A particle in a decomino with three partitions

· · A B ·
C D E F G
H I J · ·

A to J are unit squares. Walls of zero thickness stand between C and H, between D and E and between E and F. Bound the lowest eigenvalue λ of the continuum −∇² in the lettered region, with ψ = 0 on its walls. Which shared edges matter most to the lower bound?

Bounds are rounded outwards (lower ones down, upper ones up). Gaps, losses and percentages come from the printed bounds.

Enlarging the region lowers λ, so the enclosing 5×3 box gives λ ≥ π²(1/25 + 1/9) ≥ 1.491. Rounding it into a disc of the same area 10 also lowers it (Faber–Krahn), so λ ≥ 2.4048²π/10 ≥ 1.816. Along a wall-to-wall chord of length ℓ, the kinetic energy is at least π²/ℓ² per unit probability. Summed over the axis-parallel chords through a point, 1/ℓ² is 1/9 + 1/9 = 2/9 in J; 1/9 + 1/4 = 13/36 in A and I; 1/4 + 1/4 = 1/2 in B, D and F; 1/9 + 1 = 10/9 in E and H; 1/4 + 1 = 5/4 in C and G. So λ ≥ 2π²/9 ≥ 2.193.

The inscribed 1×3 rectangle AEJ gives λ ≤ 10π²/9 ≤ 10.97. A better trial state mixes the normalized ground states of four rectangles, each extended by zero: u₁ on AEJ (1×3, level 10.97), u₂ on HIJ (3×1, level 10.97), u₃ on CD (2×1, level 12.34) and u₄ on DI (1×2, level 12.34). Where they overlap, (∫uᵢuⱼ, ∫∇uᵢ·∇uⱼ) is (0.128, 0.282) for u₁u₂; (0.429, 1.54) for u₂u₄; (0.360, 1.78) for u₃u₄. These are rounded to the safe side, and ψ = 4u₁ + 10u₂ + 3u₃ + 8u₄ has ∫ψ² ≥ 285.16 and ∫|∇ψ|² ≤ 2527.74, so λ ≤ 8.865.

Hersch's method gives each shared edge its own number p, and adds p∫ψ² over that edge to the energy on one side and −p∫ψ² on the other, which changes nothing in total. Each square then separates into intervals with these Robin coefficients at their ends (∞ at walls), and λ is at least the lowest square's level. The table gives each interval's two coefficients and its ground state, with rounded constants and coordinates measured within the square, and adds up the exact levels, each rounded down.

square | x ends: ground state | y ends: ground state | level ≥
A | (∞, 0.2): sin(1.69x) | (0.3, ∞): sin(1.74(1−y)) | 2.85 + 3.03 = 5.88
B | (−0.2, ∞): sin(1.43(1−x)) | (0.8, ∞): sin(1.96(1−y)) | 2.05 + 3.83 = 5.88
C | (∞, −2): sinh(1.92x) | (∞, ∞): sin(πy) | −3.67 + 9.86 = 6.19
D | (2, ∞): sin(2.29(1−x)) | (−0.8, ∞): sin(0.759(1−y)) | 5.23 + 0.57 = 5.80
E | (∞, ∞): sin(πx) | (−1.9, −0.3): cosh(2.00(1−y) − 0.15) | 9.86 − 3.99 = 5.87
F | (∞, 2): sin(2.29x) | (∞, −0.8): sin(0.759y) | 5.23 + 0.57 = 5.80
G | (−2, ∞): sinh(1.92(1−x)) | (∞, ∞): sin(πy) | −3.67 + 9.86 = 6.19
H | (∞, −2): sinh(1.92x) | (∞, ∞): sin(πy) | −3.67 + 9.86 = 6.19
I | (2, 0.7): cos(1.41x − 0.96) | (∞, 0.8): sin(1.96y) | 2.00 + 3.83 = 5.83
J | (−0.7, ∞): sin(0.921(1−x)) | (∞, 1.9): sin(2.27y) | 0.84 + 5.14 = 5.98

Hence λ ≥ 5.80, set by D and F. Subdividing tightens this. Each row below uses the optimal p on its grid for the lower bound, and Rayleigh–Ritz with piecewise biquadratic functions for the upper one. Graded parts grow as 1:3:5:… from both ends.

parts per side | numbers p | functions | lower | upper | gap/upper | time
1 | 9 | 19 | 5.89 | 7.62 | 23% | 5 ms
2 equal | 58 | 117 | 6.18 | 7.33 | 16% | 10 ms
4 equal | 276 | 553 | 6.53 | 7.18 | 9.1% | 30 ms
8 equal | 1192 | 2385 | 6.75 | 7.11 | 5.1% | 0.1 s
8 graded | 1192 | 2385 | 6.90 | 7.06 | 2.3% | 0.1 s
16 graded | 4944 | 9889 | 6.990 | 7.037 | 0.67% | 0.5 s

The certificate's 5.80 closes 74% of the gap between the chords' 2.193 and the upper bound 7.037.

The undivided squares give 5.893 with optimal p. Here one edge at a time is held at p = 0, a plain Neumann cut, and the others are re-optimized.

edge | size of its best p | λ ≥ | loss
C–D | 2.07 | 4.958 | 0.935
D–I | 0.80 | 4.976 | 0.917
H–I | 2.07 | 5.073 | 0.820
E–J | 1.90 | 5.215 | 0.678
I–J | 0.74 | 5.356 | 0.537
F–G | 2.07 | 5.603 | 0.290
A–E | 0.31 | 5.635 | 0.258
B–F | 0.80 | 5.854 | 0.039
A–B | 0.19 | 5.889 | 0.004